Lower bounds from spin-reflection positivity for a C₁₂H₁₂ non-Kekulé diradical with one hexagon in the Hubbard model

The molecule is C₁₂H₁₂, with the SMILES [CH2]C(=C)c1ccccc1C([CH2])=C. Its 12 carbons, numbered in that order, have one π orbital each, and the 12 bonds are 1–2–3, 4–5–…–11, 2–4, 4–9 and 10–12. The Hamiltonian is H = −t Σ hᵢⱼ + U Σ nᵢ↑nᵢ↓, where hᵢⱼ = Σσ (c†ᵢσ cⱼσ + h.c.) hops along a bond. Here t = 1 and U = 2, so energies are in units of t.

E(M) is the lowest energy of this finite lattice model with 12 π electrons and Sᶻ = M, that is, with total spin at least M. We certify these energies and the spin gap.

Bounds are rounded outwards (lower ones down, upper ones up), unless marked ≈. Differences and percentages come from the printed numbers, and errors marked < are rounded up.

Atoms 1, 3, 4, 6, 8 and 10 form one sublattice, against six in the other, and we start from half the difference, M = 0. Exchange particles and holes for the down spins, with a sign on one sublattice. A state becomes a 924×924 matrix W, indexed by the occupations a of six up electrons and b of six down holes. H acts as L(W) = TW + WT + D∘W, where T is the spinless hopping, ∘ multiplies entries, and D(a, b) = 12 − 2a·b. The cross term is minus a Gram matrix.

Replacing a Hermitian W by |W| can't raise that term and changes no other, so some lowest state has W₀ ⪰ 0 (Lieb). If W ≻ 0 and L(W) ⪰ eW, then E(0) tr(W₀W) = tr(W₀L(W)) ≥ e tr(W₀W). This matrix form of Barta's bound needs only 924×924 factorizations for 853,776 amplitudes. The Hückel levels are ±2.323, ±1.695, ±1.545, ±0.902, ±0.729 and 0 (twice). W = 1 has L(W) = 2T, so the lowest six give e ≈ 2×(−7.194) = −14.388. The best determinant found gives −9.09039 and a converged Lanczos vector −9.74286. Errors below are measured from the latter, as shares of the correlation energy between the two, 0.65247.

The matrix exp(−βT) is a projected spin-density-wave state, and multiplying its entries by exp(−gD), a Gutzwiller factor, keeps it positive. With tr W² = 1 and δ = 10⁻⁷ added to the diagonal, the largest e and the Rayleigh quotient bracket E(0) (a dash is below −100):

β | g = 0 | g = 0.05 | g = 0.1 | g = 0.2 | g = 0.3
0.3 | [−11.6, −6.0] | [−11.7, −5.6] | [−11.9, −5.2] | [−12.2, −4.5] | [−12.5, −3.8]
0.5 | [−10.61, −7.9] | [−10.8, −7.6] | [−11.0, −7.3] | [−11.4, −6.5] | [−11.8, −5.7]
0.7 | [−24, −8.75] | [−10.65, −8.6] | [−10.44, −8.4] | [−10.9, −7.8] | [−11.2, −7.1]
1.5 | [–, −9.15] | [−45, −9.39] | [−19.4, −9.53] | [−10.19, −9.50] | [−10.40, −9.10]
3 | [–, −8.97] | [−61, −9.29] | [−30, −9.51] | [−23, −9.657] | [−19.1, −9.42]
10 | [–, −8.88] | [–, −9.22] | [–, −9.45] | [–, −9.62] | [–, −9.41]

The best lower bound here, at β = 1.5 and g = 0.2, errs by 69%, and the best upper bound, at β = 3 and g = 0.2, by 13%. The latter state's own lower bound is worse than that of W = 1. Lanczos vectors grown from W = 1 needn't be positive, so δ is tuned for their lower bounds.

steps | least eigenvalue of W | δ | E(0) ≥ | error | E(0) ≤ | error
4 | −0.03 | 0.1 | −11.88 | 328% | −7.755 | 305%
8 | −0.009 | 0.1 | −10.51 | 118% | −9.509 | 36%
12 | −0.006 | 0.1 | −11.48 | 266% | −9.723 | 3.0%
16 | −3×10⁻⁴ | 0.003 | −10.75 | 154% | −9.7418 | 0.16%
24 | −5×10⁻⁷ | 10⁻⁴ | −9.820 | 12% | −9.74286 | <0.002%

After 71 Lanczos steps, W's eigenvalues begin 0.645, 0.645, 0.137, 0.137 and 0.132. With δ = 10⁻⁹ it proves −9.74287 ≤ E(0) ≤ −9.74286, in 10 s. Other sectors go the same way.

M | size of W | free electrons | E(M) ≥ | E(M) ≤ | E(M) − E(M − 1)
0 | 924 | −14.388 | −9.7429 | −9.7428 | –
1 | 792 | −14.388 | −9.7355 | −9.7354 | [0.0073, 0.0075]
2 | 495 | −12.930 | −8.7492 | −8.7491 | [0.9862, 0.9864]
3 | 220 | −11.126 | −7.4794 | −7.4792 | [1.2697, 1.2700]
4 | 66 | −8.036 | −5.4159 | −5.4158 | [2.0633, 2.0636]
5 | 12 | −4.646 | −3.1137 | −3.1136 | [2.3021, 2.3023]
6 | 1 | 0.000 | 0.0000 | 0.0000 | [3.1136, 3.1137]

So the ground state is a singlet, and the lowest state of higher spin is 0.0073 to 0.0075 above it, against 0.000 for free electrons.